Choosing moments to bound the energy of a sawtooth ring of 6 triangles in the attractive Hubbard model

The 12 sites have one orbital each, and the 18 bonds are 1–2–3–4–5–6, 1–6, 1–7, 1–8, 2–7, 2–9, 3–9, 3–10, 4–10, 4–11, 5–11, 5–12, 6–8 and 6–12. The Hamiltonian is H = −t Σ hᵢⱼ + U Σ nᵢ↑nᵢ↓, where hᵢⱼ = Σσ (c†ᵢσ cⱼσ + h.c.) hops along a bond. Here t = 1 and U = −2, so energies are in units of t.

E₀ is the lowest energy of this finite lattice model with 14 electrons. Which of 11 families of constraints raise a lower bound on it most cheaply?

Bounds are rounded outwards (lower ones down, upper ones up), and in the table of candidates, shares between 1.5% and 2% are rounded down. Unless stated otherwise, gaps and percentages come from the printed numbers.

The one-electron levels are −3.236, −2.303 (twice), −0.618 (twice), 0, 1.236, 1.303 (twice), 1.618 (twice) and 2, so 14 free electrons close a shell below a gap of 0.067, at a total of −15.68. With the interaction, the best determinant found gives E₀ ≤ −24.5309, and a Lanczos vector of spin 0 over 627,264 determinants gives E₀ ≤ −25.2034. Their difference, 0.6725, serves as the correlation energy.

A ground state makes the matrix ⟨A†B⟩ positive semidefinite for A, B in any list of operators, and has ⟨A†(Σnᵢ − 14)⟩ = 0, so the least ⟨H⟩ under these conditions is a lower bound. The first list has 1, cᵢσ, nᵢ, nᵢ↑nᵢ↓, cᵢ↑cᵢ↓, the spins Sᵢ and their adjoints. Averaging over spin rotations and the 12 permutations of the sites that preserve H leaves 61 unknown moments, and the bound is −29.6833, which up to rounding is the free value plus U for seven pairs. No state has the optimal moments found. They make site 1 empty, single and double with probabilities p₀ = 0.528, p₁ = 0.000 and p₂ = 0.472, for which Cauchy–Schwarz limits √(⟨h₁₂⟩² + ⟨h₁₆⟩² + ⟨h₁₇⟩² + ⟨h₁₈⟩²) to √(8p₁)(√p₀ + √p₂) = 0.00, yet they have √(0.908² + 0.908² + 0.853² + 0.853²) = 1.76.

At site 1 the equations of motion are
  [c₁↑, H] = −c₂↑ − c₆↑ − c₇↑ − c₈↑ − 2n₁↓c₁↑,
  [n₁↓c₁↑, H] = −2n₁↓c₁↑ − (n₁↓c₂↑ − S⁻₁c₂↓ + c†₂↓c₁↑c₁↓) − (n₁↓c₆↑ − S⁻₁c₆↓ + c†₆↓c₁↑c₁↓) − (n₁↓c₇↑ − S⁻₁c₇↓ + c†₇↓c₁↑c₁↓) − (n₁↓c₈↑ − S⁻₁c₈↓ + c†₈↓c₁↑c₁↓).
They suggest some of these 11 candidates, each taken together with adjoints, spin-rotated images and i ↔ j:
- Hubbard operators: nᵢ↓cᵢ↑ on the 12 sites
- hops: Σσ c†ᵢσ cⱼσ on the 18 bonds
- singlet pairs: cᵢ↑cⱼ↓ − cᵢ↓cⱼ↑ on the 18 bonds
- charge-dressed electrons: nᵢcⱼ↑ on the 18 bonds
- pair-dressed holes: c†ⱼ↓cᵢ↑cᵢ↓ on the 18 bonds
- electron triples: cᵢ↑cᵢ↓cⱼ↑ on the 18 bonds
- assisted hops: Σσ (nᵢ,−σ − ½)c†ᵢσ cⱼσ on the 18 bonds
- distant charge dressings: nᵢcₖ↑ on the 24 pairs i, k two bonds apart
- distant pairs: cᵢσ cₖσ′ on the 24 pairs i, k two bonds apart
- two-site density matrices: ρ ⪰ 0 on the 18 bonds
- three-site density matrices: ρ ⪰ 0 on the 30 connected triples

Each round tries every candidate left. The table gives the share of the remaining gap that it closes, and in brackets the moments that it adds. Of those that close at least 2% and a third of the round's largest share, the best per added moment is kept. A row ends when its family is kept. We stop after six rounds. Figures for sets whose bounds aren't printed use unrounded values.

candidate | round 1 | round 2 | round 3 | round 4 | round 5 | round 6
Hubbard operators | 80% (21) | 72% (16)
hops | 39% (71) | 18% (68) | 0% (68) | 0% (60) | 0% (55) | 0% (46)
singlet pairs | 0% (37) | 9% (34) | 0% (34) | 0% (34) | 0.2% (28) | 1% (23)
charge-dressed electrons | 0% (93) | 11% (88) | 54% (115)
pair-dressed holes | 0% (90) | 18% (87) | 13% (117) | 35% (189)
electron triples | 0% (76) | 4% (72) | 0% (72) | 0% (62) | 1% (44) | 0.4% (44)
assisted hops | 43% (194) | 29% (189) | 0% (186) | <0.1% (175) | 0% (163) | 0.3% (126)
distant charge dressings | 0% (146) | 3% (146) | 1.7% (178) | 30% (244) | 31% (344) | 25% (340)
distant pairs | 0% (88) | 0% (88) | 0% (84) | 0% (84) | 0% (73) | 1% (73)
two-site density matrices | 30% (5)
three-site density matrices | 74% (206) | 63% (201) | 34% (194) | 20% (161) | 17% (128)

round | added | moments | largest block | seconds for the kept set | E₀ ≥ | gap/correlation energy
1 | two-site density matrices | 66 | 8 | 0.07 | −28.3428 | 467%
2 | Hubbard operators | 82 | 8 | 0.07 | −26.0847 | 131%
3 | charge-dressed electrons | 197 | 17 | 0.1 | −25.6123 | 61%
4 | pair-dressed holes | 386 | 26 | 0.4 | −25.4703 | 40%
5 | three-site density matrices | 514 | 26 | 0.7 | −25.4238 | 33%
6 | distant charge dressings | 854 | 38 | 1.8 | −25.3691 | 25%

The pair-dressed holes work together with the two-site density matrices: they raise the bound by under 0.001 in round 1, but by 0.564 in round 2. Once the Hubbard operators are in, the gain from three-site density matrices falls from 1.970 to 0.300. Leaving one family out of the final set multiplies its gap by 1.00 (two-site density matrices), 3.6 (Hubbard operators), 2.2 (charge-dressed electrons), 1.60 (pair-dressed holes), 1.11 (three-site density matrices) and 1.33 (distant charge dressings).

Here are some uncertified moments of the optima found, beside the symmetry-averaged trial state's. Some spin correlations are left out.

moment | round 1 | round 2 | round 6 | trial state
⟨n₁⟩ | 0.948 | 0.943 | 0.910 | 0.904
⟨n₇⟩ | 1.385 | 1.391 | 1.424 | 1.429
⟨n₁↑n₁↓⟩ | 0.406 | 0.323 | 0.281 | 0.273
⟨n₇↑n₇↓⟩ | 0.649 | 0.596 | 0.592 | 0.588
⟨h₁₂⟩ | 0.914 | 0.772 | 0.832 | 0.814
⟨h₁₇⟩ | 0.850 | 0.868 | 0.826 | 0.833
⟨S₁·S₂⟩ | – | – | −0.062 | −0.054
⟨S₁·S₇⟩ | – | – | −0.071 | −0.068

With the multipliers checked in interval arithmetic, the families kept give −25.3691 ≤ E₀ ≤ −25.2034. For other values of U, here is the bracket with the first list and Hubbard operators, and the share of it that one more family closes.

U | −8 | 1 | 2 | 4 | 8 | 16
E₀ ≤ | −60.885 | −11.695 | −8.097 | −1.937 | 7.951 | 25.105
E₀ ≥ | −62.534 | −12.295 | −9.310 | −4.033 | 4.976 | 21.648
hops | 0% | 0% | 0% | 0% | 0% | 0%
singlet pairs | 0% | 0% | 0% | 0% | 0% | 0%
charge-dressed electrons | 60% | 31% | 21% | 20% | 30% | 41%
pair-dressed holes | 24% | 6% | 2% | 3% | 2% | 1%
electron triples | 0% | 0% | 0% | 0% | 0% | 0%
assisted hops | 8% | 3% | 2% | 10% | 32% | 53%
distant charge dressings | 5% | 5% | 1% | 1% | 1% | 1%
distant pairs | 0% | 0% | 0% | 0% | 0% | 0%
two-site density matrices | 2% | 3% | 1% | 9% | 29% | 49%
three-site density matrices | 34% | 46% | 45% | 46% | 57% | 67%